Energy bounds for the spin-1 Heisenberg chain with bonds from the substitution A → AABB, B → AA

An infinite chain has spins Sₙ of length 1 (ħ = 1). A bond of type A adds 0.5 Sₙ·Sₙ₊₁ to H, and one of type B adds Sₙ·Sₙ₊₁. The letters are those of the infinite word that A → AABB, B → AA generates. Bound the ground-state energy per site, e.

Bounds are rounded outwards (lower ones down, upper ones up). Gaps come from the printed bounds.

The word begins AABBAABBAAAAAABBAABBAAAA. The letter counts transform by [[2, 2], [2, 0]], with leading eigenvalue 1 + √5, so A and B have frequencies (−1 + √5)/2 and (3 − √5)/2. Counting longer words in the substituted ones gives theirs likewise. Share each term equally among the windows of three spins that hold it. H is the sum of the windows' operators, so e is at least the mean of their lowest levels.

bonds | frequency | operator | lowest level
AA | (−5 + 3√5)/4 | 0.25 S₁·S₂ + 0.25 S₂·S₃ | −0.75
AB | (3 − √5)/4 | 0.25 S₁·S₂ + 0.5 S₂·S₃ | −(2 + √7)/4 ≈ −1.1614
BA | (3 − √5)/4 | 0.5 S₁·S₂ + 0.25 S₂·S₃ | −(2 + √7)/4 ≈ −1.1614
BB | (3 − √5)/4 | 0.5 S₁·S₂ + 0.5 S₂·S₃ | −1.5

So e ≥ −1.0504.

On four spins equal shares give −1.0769. Shares may depend on the word, if they still add up along the chain. These optimized and rounded ones do better:

bonds | frequency | operator | lowest level
AAA | −2 + √5 | 0.25 S₁·S₂ + 0.25 S₂·S₃ | −0.75
AAB | (3 − √5)/4 | 0.25 S₁·S₂ + 0.5 S₂·S₃ + 0.25 S₃·S₄ | −1.5
ABB | (3 − √5)/4 | 0.5 S₂·S₃ + 0.5 S₃·S₄ | −1.5
BAA | (3 − √5)/4 | 0.25 S₁·S₂ + 0.25 S₂·S₃ | −0.75
BBA | (3 − √5)/4 | 0.25 S₁·S₂ + 0.25 S₂·S₃ | −0.75

So e ≥ −1.0365.

On five spins equal shares give −1.0172. These optimized and rounded ones do better:

bonds | frequency | operator | lowest level
AAAA | (−6 + 3√5)/4 | 0.1 S₁·S₂ + 0.15 S₂·S₃ + 0.15 S₃·S₄ + 0.1 S₄·S₅ | −0.7198
AAAB | (−2 + √5)/4 | 0.1 S₁·S₂ + 0.15 S₂·S₃ + 0.05 S₃·S₄ + 0.05 S₄·S₅ | −0.5126
AABB | (3 − √5)/4 | 0.1 S₁·S₂ + 0.15 S₂·S₃ + 0.25 S₃·S₄ + 0.15 S₄·S₅ | −0.9386
ABBA | (3 − √5)/4 | 0.2 S₁·S₂ + 0.55 S₂·S₃ + 0.55 S₃·S₄ + 0.2 S₄·S₅ | −2.1590
BAAA | (−2 + √5)/4 | 0.05 S₁·S₂ + 0.05 S₂·S₃ + 0.15 S₃·S₄ + 0.1 S₄·S₅ | −0.5126
BAAB | (5 − 2√5)/4 | 0.05 S₁·S₂ + 0.05 S₂·S₃ + 0.05 S₃·S₄ + 0.05 S₄·S₅ | −0.2915
BBAA | (3 − √5)/4 | 0.15 S₁·S₂ + 0.25 S₂·S₃ + 0.15 S₃·S₄ + 0.1 S₄·S₅ | −0.9386

So e ≥ −0.9973.

From above, cut the chain into blocks in symmetrized ground states, so that cut bonds average to zero. For example, open blocks have ground energies −1.000 for A, −2.000 for B, −2.323 for AAA, −3.229 for AAB and −3.792 for ABB. Optimized cuts give e ≤ −0.690 for blocks of up to 2 spins, −0.861 for 4, −0.882 for 6, −0.908 for 8 and −0.914 for 10. With up to six, the main blocks are AABBA (35.4% of the spins), BBAAA (35.4%) and BBA (29.1%), which as rounded add up to 99.9%. After 6 substitutions A and B become blocks of 1344 and 832 spins that tile the chain with the frequencies of A and B. On them, matrix-product states of bond dimension 16 have energies of at most −1307.30 and −810.65, so the mean energy over the mean length gives e ≤ −0.973.

In the optimized lower bounds below, each window may pass to the next any operator on their common spins, which can beat the shares printed above. A gap is the distance to −0.973, as a fraction of |e| ≈ 0.973.

spins | words | equal shares | gap | optimized | gap | time
3 | 4 | −1.0504 | 8.0% | −1.0504 | 8.0% | 0.1 s
4 | 5 | −1.0769 | 11% | −1.0365 | 6.5% | 0.2 s
5 | 7 | −1.0172 | 4.5% | −0.995 | 2.3% | 0.7 s
6 | 9 | −1.027 | 5.5% | −0.994 | 2.2% | 4 s

Hence −0.994 ≤ e ≤ −0.973. The lower bound comes from the optimized windows of six spins in this table, by a separate certificate that is not printed.